Coupled SiH₃ tops in disilathiane

In disilathiane (SMILES [SiH3]S[SiH3]), top 1 is a SiH₃ on S and top 2 a SiH₃ on S. Let φᵢ be top i's angle from the potential's minimum, right-handed about the bond that points out to it. With pᵢ = −i∂/∂φᵢ, yᵢ = 1 − cos 3φᵢ and sᵢ = sin 3φᵢ, the model on the torus is, in cm⁻¹,

H = 3.1p₁² + 3.1p₂² − 0.4p₁p₂ + 87y₁ + 87y₂ + 79y₁y₂ − 59s₁s₂.

The potential was fitted to MP2/def2-TZVP energies of relaxed structures (rms error 4 cm⁻¹), and the kinetic terms come from the moments of inertia; the rounded numbers define H. Each pᵢ is conserved modulo 3. Let E(σ₁,σ₂) be the lowest level with pᵢ ≡ σᵢ, and bound E(0,0), E(1,0), E(1,1) and E(1,−1) well enough to order them. All claims are about this model, not about experiment.

Bounds, including derived ones and the separated tops' levels, are rounded outwards (lower ones down, upper ones up), unless marked ≈. The percentage comes from the printed numbers.

First separate the tops, using −0.4p₁p₂ ≥ −0.2(p₁² + p₂²), 79y₁y₂ ≥ 0 and −59s₁s₂ ≥ −29.5(s₁² + s₂²). Then H ≥ h₁ + h₂, with h₁ = 2.9p₁² + 87y₁ − 29.5s₁² and h₂ the same for top 2. Plane waves with a bounded tail give their two lowest levels from below: h₁ has 22.895 and 72.303 for σ = 0, and 22.921 and 71.874 for σ = ±1. The sum of the two tops' lowest levels bounds a sector's lowest level. The smaller sum with one top excited, β, bounds its next level.

sector | separable bound | β
(0,0) | 45.79 | 95.198
(1,0) | 45.816 | 94.769
(1,1) | 45.842 | 94.795
(1,−1) | 45.842 | 94.795

Against the upper bound E(0,0) ≤ 67.4242751 found below, this is 21.6 too low (32% of E(0,0), in 300 ms), whereas the product state closest to the last Ritz vector below gives E(0,0) ≤ 69.0, 1.6 higher. Switching on one coupling at a time (uncertified), −0.4p₁p₂ moves the level by −0.032 and leaves a slack of 2.0; 79y₁y₂ moves the level by 2.9 and leaves a slack of 2.9; −59s₁s₂ moves the level by −2.4 and leaves a slack of 16.

In waves with pᵢ = σᵢ + 3kᵢ, the diagonal is the kinetic energy plus 253, and the elements for a step in (p₁, p₂) are −83 for ±(3, 0), −83 for ±(0, 3), 34.5 for ±(3, 3) and 5 for ±(3, −3). Keep |kᵢ| ≤ M. The Ritz vector's mean and variance, evaluated exactly, go into Temple's inequality with β. In the table it first beats the separable bound at M = 2, where it is 68.098 − 228.37/(95.198 − 68.098) ≈ 59.67 for E(0,0). Differences between sectors are taken before the levels' bounds are rounded.

M | E(0,0) | E(1,0) − E(0,0) | E(1,1) − E(1,−1) | time
1 | [−142, 83] | [−271, 225] | [−318, 335] | 6 ms
2 | [59.6, 68.1] | [−11, 9] | [−12, 13] | 10 ms
3 | [67.17, 67.44] | [−0.37, 0.29] | [−0.50, 0.50] | 30 ms
4 | [67.4206, 67.4244] | [0.0076, 0.0177] | [−0.009, 0.009] | 40 ms
5 | [67.424246, 67.424276] | [0.013804, 0.013889] | [−9×10⁻⁵, 8×10⁻⁵] | 60 ms
6 | [67.4242748, 67.4242751] | [0.013858, 0.013859] | [−6.71×10⁻⁶, −5.81×10⁻⁶] | 90 ms
7 | [67.4242750, 67.4242751] | [0.013858, 0.013859] | [−6.2498×10⁻⁶, −6.2464×10⁻⁶] | 100 ms

The sign of E(1,0) − E(0,0) is fixed at M = 4 and the sign of E(1,1) − E(1,−1) is fixed at M = 6. The last row's bounds also put E(1,1) − E(1,0) in [0.013865, 0.013866], so the order in disilathiane is E(0,0) < E(1,0) < E(1,1) < E(1,−1). The splitting E(1,0) − E(0,0) is 415.45 to 415.49 MHz. For independent tops the splittings would add; here the mean of E(1,±1) departs from that by an amount in [9.99×10⁻⁶, 10.00×10⁻⁶]. Alone, and uncertified, −0.4p₁p₂ would make E(1,1) − E(1,−1) equal to −1.5×10⁻⁵, and −59s₁s₂ to 1.9×10⁻⁶.

Gaps and ratios use the printed bounds unless stated. Intermediate decimals and uncertified values are each rounded from full precision. The conclusions use the row M = 7.